Quantum bond vibrations in a C₁₅H₁₁⁺ skeleton with two six-membered rings and one eight-membered ring

In a Su–Schrieffer–Heeger model without Coulomb terms, 14 π electrons in all, each of spin ½, move on 15 carbon atoms, bonded along 1–2–3–4–5–6–1, 3–15–14–13–12–11–10–4, 5–7–8–9–10. The one-electron matrix h has −t on each of the 17 bonds, and each t is the coordinate of its own untruncated oscillator, with the potential (t − 1)²/κ and the quantum ω. In units of an unstrained bond's hopping, κ = 0.6 and ω = 0.05. Enclose the ground energy E, counted from the free oscillators' zero-point energy.

Bounds are rounded outwards (lower ones down, upper ones up), and both terms of a bond's energy are rounded so as to lower it. The tables' gaps come from the printed numbers.

At t = 1, det(x + h) = x(x − 1)(x + 1)(x³ + x² − 2x − 1)(x³ − x² − 2x + 1)(x⁶ − 11x⁴ + 36x² − 35). The occupied Hückel levels are −2.432, −1.813, −1.802, −1.342, −1.247, −1.000, −0.445, which before rounding give −20.161. A Lewis structure that doubles 1–6, 3–15, 4–10, 5–7, 8–9, 11–12, 13–14, at t = 1.6, gives E ≤ −7·2.6 = −18.2.

At any geometry the electrons' energy is at least −tr|X| − μ, with X = h − μ, and tr|X| ≤ tr(A + XA⁻¹X)/2 for every matrix A > 0. That is quadratic in the t's, so H lies above a set of softened harmonic oscillators. For μ = 0 and a diagonal A, each atom adds −A/2. A bond gains −ct², with c the mean of 1/A on its two atoms, and its ground energy is −c/(1 − κc) + (ω/2)(√(1 − κc) − 1).
A = 2.1, as in McClelland's bound, gives E ≥ −15·1.05 − 17(0.6667 + 0.0039) = −27.1502. Better, take A = 2 on the eleven atoms with two bonds and 2.4 on the four atoms with three bonds:
eight bonds of type 2–2: c = 1/2, 1 − κc = 7/10, energy −0.7143 − 0.0041
six bonds of type 2–3: c = 11/24, 1 − κc = 29/40, energy −0.6322 − 0.0038
three bonds of type 3–3: c = 5/12, 1 − κc = 3/4, energy −0.5556 − 0.0034
So E ≥ −(11·2 + 4·2.4)/2 − 8·0.7184 − 6·0.636 − 3·0.559 = −27.0402.

From above, relaxing the bonds to t = 1 + κp, with p the bond order, moves the levels to −3.25, −2.48, −2.46, −1.80, −1.73, −1.35, −0.67, at an elastic cost of 3.676. From the unrounded levels, that determinant gives E ≤ −23.824, and mixing in states with one phonon and one electron–hole pair gives E ≤ −23.853 (40 ms). The unrounded levels' HOMO–LUMO gap goes from 0.445 to 0.673. The tables give upper minus lower bound relative to the upper bound's gain over Hückel, here 3.692. The choice A = |X|, with μ at the Fermi level, makes the inequality exact at one geometry. At the relaxed one its diagonal is 1.87, 1.76, 2.11, 2.03, 2.16, 1.75, 1.75, 1.87, 1.76, 2.11, 1.66, 1.82, 1.69, 1.82, 1.66. The first two rows are worked above, and each later bound is a separate certificate with a full matrix A.
A | E ≥ | gap
a number | −27.1502 | 89%
by number of bonds | −27.0402 | 86%
|X| with every t ≈ 1.36 | −24.129 | 7.5%
|X| at the relaxed geometry | −23.960 | 2.9%
optimized (40 ms) | −23.955 | 2.8%

At the relaxed geometry the comparison potential touches the true one and is convex, so for classical nuclei that geometry is the global minimum (to 10⁻⁶ in energy). The optimized A leaves frequencies of 0.40 to 0.86 times ω. Against the determinant it loses 0.131, 3.2% of that in the potential's minimum and 96.8% in zero-point energy, while the phonon admixture gains 0.029. Uncertified:
bonds | Hückel p | relaxed t | mean t in the lower bound
1–2, 8–9 | 0.63 | 1.36 | 1.37
1–6, 7–8 | 0.71 | 1.44 | 1.43
2–3, 9–10 | 0.64 | 1.40 | 1.39
3–4, 4–10 | 0.49 | 1.29 | 1.29
3–15, 10–11 | 0.48 | 1.27 | 1.27
4–5 | 0.54 | 1.34 | 1.34
5–6, 5–7 | 0.54 | 1.32 | 1.32
11–12, 14–15 | 0.69 | 1.43 | 1.42
12–13, 13–14 | 0.60 | 1.35 | 1.35

one change | range of relaxed t | E ≥, relaxed A | E ≥, optimized A | E ≤ | gap
ω = 0.03 | as above | −23.906 | −23.904 | −23.841 | 1.7%
ω = 0.3 | as above | −24.639 | −24.530 | −23.973 | 15%
ω = 0.5 | as above | −25.183 | −24.942 | −24.050 | 23%
ω = 1 | as above | −26.541 | −25.878 | −24.199 | 42%
κ = 0.1 | 1.05 to 1.07 | −20.795 | −20.795 | −20.776 | 3.1%
κ = 0.2 | 1.09 to 1.14 | −21.429 | −21.428 | −21.391 | 3.0%
κ = 0.3 | 1.14 to 1.22 | −22.061 | −22.060 | −22.006 | 2.9%
κ = 1.2 | 1.49 to 1.90 | unstable | −27.784 | −27.558 | 3.1%
κ = 1.5 | 1.58 to 2.15 | unstable | −29.740 | −29.418 | 3.5%